The lowest energy per electron in the attractive Hubbard model on the square lattice of plaquettes

Spin-½ electrons move on an infinite two-dimensional lattice with sites A, B, C and D in each cell. Each cell's bonds, with the far end's cell offset in brackets, are of two types:
  α (in plaquettes): A–B, A–C, B–D, C–D, with t = 1
  β (between plaquettes): B–A(1,0), D–C(1,0), C–A(0,1), D–B(0,1), with t = 0.5
Each site has four bonds.

  H = −Σ_bonds t T_ij + Σ_sites U d_i,

with T_ij = Σ_σ (c†_iσ c_jσ + h.c.), n_i = n_i↑ + n_i↓ and d_i = n_i↑ n_i↓. Here U = −4. What is the least x = x_c for which H + xN ≥ 0 at every electron number N? Then −x_c is the infimum of the energy per electron.

Bounds are rounded outwards (lower ones down, upper ones up), and Lanczos's values of Δ up. Percentages come from the printed bounds.

A lower bound on x_c. A pair of energy Δ shows that x_c ≥ −Δ/2. At wave vector k the one-electron levels solve ε⁴ − (5 + 2 cos k₁ + 2 cos k₂)ε² + 1 + 0.5 cos 2k₁ − cos(k₁ + k₂) − cos(k₁ − k₂) + 0.5 cos 2k₂ = 0. Apply c†_A↑ c†_A↓ + c†_B↑ c†_B↓ + c†_C↑ c†_C↓ + c†_D↑ c†_D↓, summed over the cells R with phase exp(ik·R) at k = (0, 0), to the empty lattice. Lanczos's recursion from this state has the diagonal elements −4, 0, 0, 0, 0 and squared couplings 10, 11.6, 968/145, 42010/3509. Two vectors give Δ = −2 − √(4 + 10) ≤ −5.7416, and further ones −6.2654, −6.3789 and −6.4359.
A larger basis has every configuration, up to translation, that H reaches in a few steps from a pair within one site. With 100 of them, the lowest Δ is about −6.399 at k = (0, 0), −6.287 at (0, π/2), −6.126 at (0, π), −6.294 at (π/3, π/3), −6.036 at (2π/3, 2π/3), −6.016 at (π, π/2) and −5.860 at (π, π). At k = (0, 0) the proved bounds are:
steps | configurations | x_c is at least
1 | 20 | 2.8708
2 | 52 | 3.1338
3 | 100 | 3.1995
4 | 164 | 3.2230
6 | 340 | 3.2352
9 | 724 | 3.2375
10 | 884 | 3.2376
One electron at k = (0, 0) has energy at most −3.0000, so x_c ≥ 3, which is no better.

An upper bound. Spread the terms of one cell of H + xN over equivalent places in a cluster operator h, or in several (I, II, …). The whole is then a positive sum of symmetric copies of these, so if the empty state is lowest in each, it is an exact ground state. The table has the least x for which this was proved, with each type of term's total shared equally and with the shares optimized. In equal sharing, each of several clusters counts once for every symmetric copy that it has per cell. All sites are equivalent. Sites are named by position, so B10 is site B of cell (1,0).
row | sites | bonds | equal weights | optimized | excess over 3.2376 | seconds
(a) | A00 B00; B00 A10 | 1α; 1β | 5.124 | 4.163 | 29% | <0.1
(b) | B00 D00 A10 | 1α 1β | 4.388 | 3.887 | 20% | <0.1
(c) | B00 D00 A10 C10 | 2α 2β | 3.780 | 3.780 | 17% | <0.1
(d) | A00 B00 D00 A10 | 2α 1β | 4.341 | 3.733 | 15% | <0.1
(e) | A00 B00 C00 D00 A01 | 4α 1β | 4.111 | 3.654 | 13% | 0.1
(f) | B00 C00 D00 B01 C10 | 2α 2β | 4.808 | 3.638 | 12% | 0.1
(g) | A00 B00 C00 D00 A01 B01 | 5α 2β | 3.765 | 3.587 | 11% | 0.3
(h) | A00 B00 C00 D00 B01 C10 | 4α 2β | 4.120 | 3.575 | 10% | 0.3
(i) | A00 B00 C00 D00 A01 B01 C01 | 6α 2β | 3.975 | 3.542 | 9.4% | 2
(j) | A00 B00 C00 D00 A01 B01 C10 | 5α 3β | 3.949 | 3.530 | 9.0% | 2
(k) | A00 B00 C00 D00 A01 B01 C01 D01 | 8α 2β | 4.042 | 3.505 | 8.3% | 4

Row (a), with sites numbered from 1 as listed, has bonds α 12 in I and β 12 in II. At x = 4.17, take
  h on I = −4 T_12 − 10.666(d_1 + d_2)/2 + 11.115(n_1 + n_2)/2.
  h on II = −2 T_12 − 5.334(d_1 + d_2)/2 + 5.565(n_1 + n_2)/2.
With 1, 2, … electrons the lowest levels are all positive: about 1.56, 0.02, 7.34, 11.56 on I; 0.78, 0.02, 3.68, 5.80 on II. So x_c ≤ 4.17. The table's 4.163 has a separate certificate, not shown, with less rounded coefficients.

Row (b) has bonds α 12, β 13. At x = 3.89, take
  h = −4 T_12 − 2 T_13 − 11.545 d_1 − 5.329 d_2 + 0.874 d_3 + 9.55 n_1 + 5.185 n_2 + 0.825 n_3.
The levels are all positive: about 0.18, 0.01, 1.41, 3.04, 11.26, 15.12. So x_c ≤ 3.89. The table's 3.887 has a separate certificate.

Row (e) has bonds α 12 13 24 34, β 35. At x = 3.66, take
  h = −0.51(T_12 + T_24)/2 − 3.49(T_13 + T_34)/2 − 2 T_35 − 4.862(d_1 + d_4)/2 + 0.359 d_2 − 9.611 d_3 − 1.886 d_5 + 4.59(n_1 + n_4)/2 + 0.108 n_2 + 7.836 n_3 + 2.106 n_5.
The levels are all positive: about 0.005, 0.01, 0.20, 0.65, 2.07, 2.60, 4.01, 4.63, 10.84, 13.28. So x_c ≤ 3.66. The table's 3.654 has a separate certificate.

Row (g) has bonds α 12 13 24 34 56, β 35 46. At x = 3.59, take
  h = −0.077 T_12 − 1.68(T_13 + T_24)/2 − 1.884 T_34 − 0.359 T_56 − 2(T_35 + T_46)/2 − 1.278(d_1 + d_2)/2 − 11.777(d_3 + d_4)/2 − 2.945(d_5 + d_6)/2 + 1.606(n_1 + n_2)/2 + 9.846(n_3 + n_4)/2 + 2.908(n_5 + n_6)/2.
The levels are all positive: about 0.27, 0.004, 0.60, 0.78, 1.45, 1.64, 2.74, 3.13, 5.38, 6.23, 10.77, 12.72. So x_c ≤ 3.59. The table's 3.587 has a separate certificate.

Row (k) is best, and equal weights reach only 3.765. Result: 3.2376 ≤ x_c ≤ 3.505. So no larger complex can lie more than 0.2674 per electron below the best of the trial states. The upper bound comes from row (k), by a separate certificate that is not shown.